Ising model on the square lattice of alternating rows, with J₁, J₁′, J₁″ and h

The infinite square lattice of alternating rows consists of the integer points (x, y), of type A for even y and B for odd y, with metric R² = x² + y². Each site has a spin σ = ±1, and H = Σ J σᵢσⱼ − Σ h σᵢ, counting each pair once, with couplings labelled by symmetry class.

class | R² | example | pairs per site
1 | 1 | (0,0) to (0,1), A–B | 1
1′ | 1 | (0,0) to (1,0), A–A | 1/2
1″ | 1 | (0,1) to (1,1), B–B | 1/2

Bound the ground-state energy per site, E₀, for (J₁, J₁′, J₁″, h) = (3, 1, 1, 7), (−6, −1, 3, 1), (3, −2, 2, 7) and (3, 3, −3, 7).

With spatial averages M = ⟨σ⟩ and C = ⟨σᵢσⱼ⟩, the energy per site is E = J₁C₁ + (1/2)J₁′C₁′ + (1/2)J₁″C₁″ − (1/2)hM_A − (1/2)hM_B. An inequality that holds in every state of a small cluster can be averaged over all the cluster's symmetry images. That makes it a linear constraint on these moments in any configuration, periodic or not. Below, a, b, c, … are the values on a cluster's sites, in order, and brackets give the classes of their pairs. Each step adds a constraint that the last optimum violates, and minimizes E again. The steps were picked from a wider search, with the final certificate known.

For (3, 1, 1, 7), E = −(7/2)M_A − (7/2)M_B + 3C₁ + (1/2)C₁′ + (1/2)C₁″. Term by term, E ≥ −11 at the moments (M_A, M_B, C₁, C₁′, C₁″) = (1, 1, −1, −1, −1).
On the pair a (0,0), b (0,1) [types AB; in class 1], L₁ = ⟨(1−a)(1−b)⟩ = 1 − M_A − M_B + C₁ ≥ 0. It was −2 at the last optimum; now linear programming gives E ≥ −5 at (1, 1, 1, −1, −1).
On (0,0), (1,0) [types AA; in class 1′], L₂ = ⟨(1−a)(1−b)⟩ = 1 − 2M_A + C₁′ ≥ 0. It was −2; now E ≥ −9/2 at (0, 1, 0, −1, −1).
On (0,1), (1,1) [types BB; in class 1″], L₃ = ⟨(1−a)(1−b)⟩ = 1 − 2M_B + C₁″ ≥ 0. It was −2; now E ≥ −4 at (0, 0, −1, −1, −1).
The certificate is E + 4 = 3L₁ + (1/4)L₂ + (1/4)L₃ + (1/4)(1 + C₁′) + (1/4)(1 + C₁″), in which no term is negative. From above, a search of periodic cells suggests σ = −1 only where x + y ≡ 0 mod 2 (4-site cell). Per cell 4 of 4, 2 of 2 and 2 of 2 pairs are antiparallel, which matches the optimum, so E₀ = −4.
Relative to the ordering energy (a uniformly random configuration’s energy minus this one’s), 4, the gap went 175%, 25%, 13%, 0, and dropping one constraint reopens it to 125% (L₁), 13% (L₂) or 13% (L₃). For general couplings the multipliers are J₁ on L₁, (h − 2J₁)/4 on L₂, (h − 2J₁)/4 on L₃, (2J₁ + 2J₁′ − h)/4 on (1 + C₁′) and (2J₁ + 2J₁″ − h)/4 on (1 + C₁″). Varying h alone, the proof holds for 6 ≤ h ≤ 8. Above 8 the structure is beaten by σ = +1 everywhere, with moments (1, 1, 1, 1, 1).

For (−6, −1, 3, 1), E = −(1/2)M_A − (1/2)M_B − 6C₁ − (1/2)C₁′ + (3/2)C₁″. With L₁ to L₃, E ≥ −17/2 at (1, 0, 1, 1, −1).
On the sites of L₁, L₄ = ⟨(1−a)(1+b)⟩ = 1 − M_A + M_B − C₁ ≥ 0. It was −1; now E ≥ −8 at (0, 0, 1, 1, −1).
On the square a (1,0), b (0,0), c (0,1), d (1,1) [types AABB; bc, da in class 1; ab in 1′; cd in 1″], one of a = b, b = c, c ≠ d, d = a must fail. Their failure rates obey (1 − C₁′)/2 + 2(1 − C₁)/2 + (1 + C₁″)/2 ≥ 1, or L₅ = 2 − 2C₁ − C₁′ + C₁″ ≥ 0. It was −2; now E ≥ −7 at (0, 0, 1, −1, −1).
The certificate is E + 7 = (1/4)L₂ + (1/4)L₃ + (3/4)L₅ + (9/2)(1 − C₁) + (1/2)(1 + C₁″). Take σ = −1 only where x ≡ 0 mod 2 (4-site cell). Per cell 0 of 4, 2 of 2 and 2 of 2 pairs are antiparallel, which matches the optimum, so E₀ = −7.
Relative to the ordering energy, 7, the gap went 21%, 14%, 0, and dropping one constraint reopens it to 7.1% (L₃) or 14% (L₅). Dropping just L₂ costs nothing. The simpler choice of σ = +1 everywhere has moments (1, 1, 1, 1, 1), so the certificate's nonzero term is 1 + C₁″ = 2, and it lies (1/2)·2 = 1 above the lower bound.

For (3, −2, 2, 7), E = −(7/2)M_A − (7/2)M_B + 3C₁ − C₁′ + C₁″. With L₁ to L₅, E ≥ −11/2 at (1, 0, 0, 1, −1).
The certificate is E + 11/2 = 3L₁ + (1/4)L₃ + (1/2)(1 − M_A) + (1 − C₁′) + (3/4)(1 + C₁″). Take σ = −1 only where 2x + y ≡ 1 mod 4 (4-site cell). Per cell 2 of 4, 0 of 2 and 2 of 2 pairs are antiparallel, which matches the optimum, so E₀ = −11/2.
Relative to the ordering energy, 11/2, dropping one constraint reopens the gap to 82% (L₁). Dropping just L₃ costs nothing. For general couplings the multipliers are J₁ on L₁, (h − 2J₁)/4 on L₃, (h − 2J₁)/2 on (1 − M_A), −J₁′/2 on (1 − C₁′) and (2J₁ + 2J₁″ − h)/4 on (1 + C₁″). Varying h alone, the proof holds for 6 ≤ h ≤ 10. Above 10 the structure is beaten by σ = +1 everywhere, with moments (1, 1, 1, 1, 1).

For (3, 3, −3, 7), E = −(7/2)M_A − (7/2)M_B + 3C₁ + (3/2)C₁′ − (3/2)C₁″. With L₁ to L₅, E ≥ −13/2 at (0, 1, 0, −1, 1).
The certificate is E + 13/2 = 3L₁ + (1/4)L₂ + (1/2)(1 − M_B) + (5/4)(1 + C₁′) + (3/2)(1 − C₁″). Take σ = −1 only where 2x + y ≡ 0 mod 4 (4-site cell). Per cell 2 of 4, 2 of 2 and 0 of 2 pairs are antiparallel, which matches the optimum, so E₀ = −13/2.
Relative to the ordering energy, 13/2, dropping one constraint reopens the gap to 54% (L₁) or 7.7% (L₂). As C₁ = L₁ − (1/2)L₂ − (1 − M_B) + (1/2)(1 + C₁′), any configuration within ε of E₀ has −2ε ≤ C₁ ≤ (2/5)ε.

The searches whose results were kept took 0.4 s.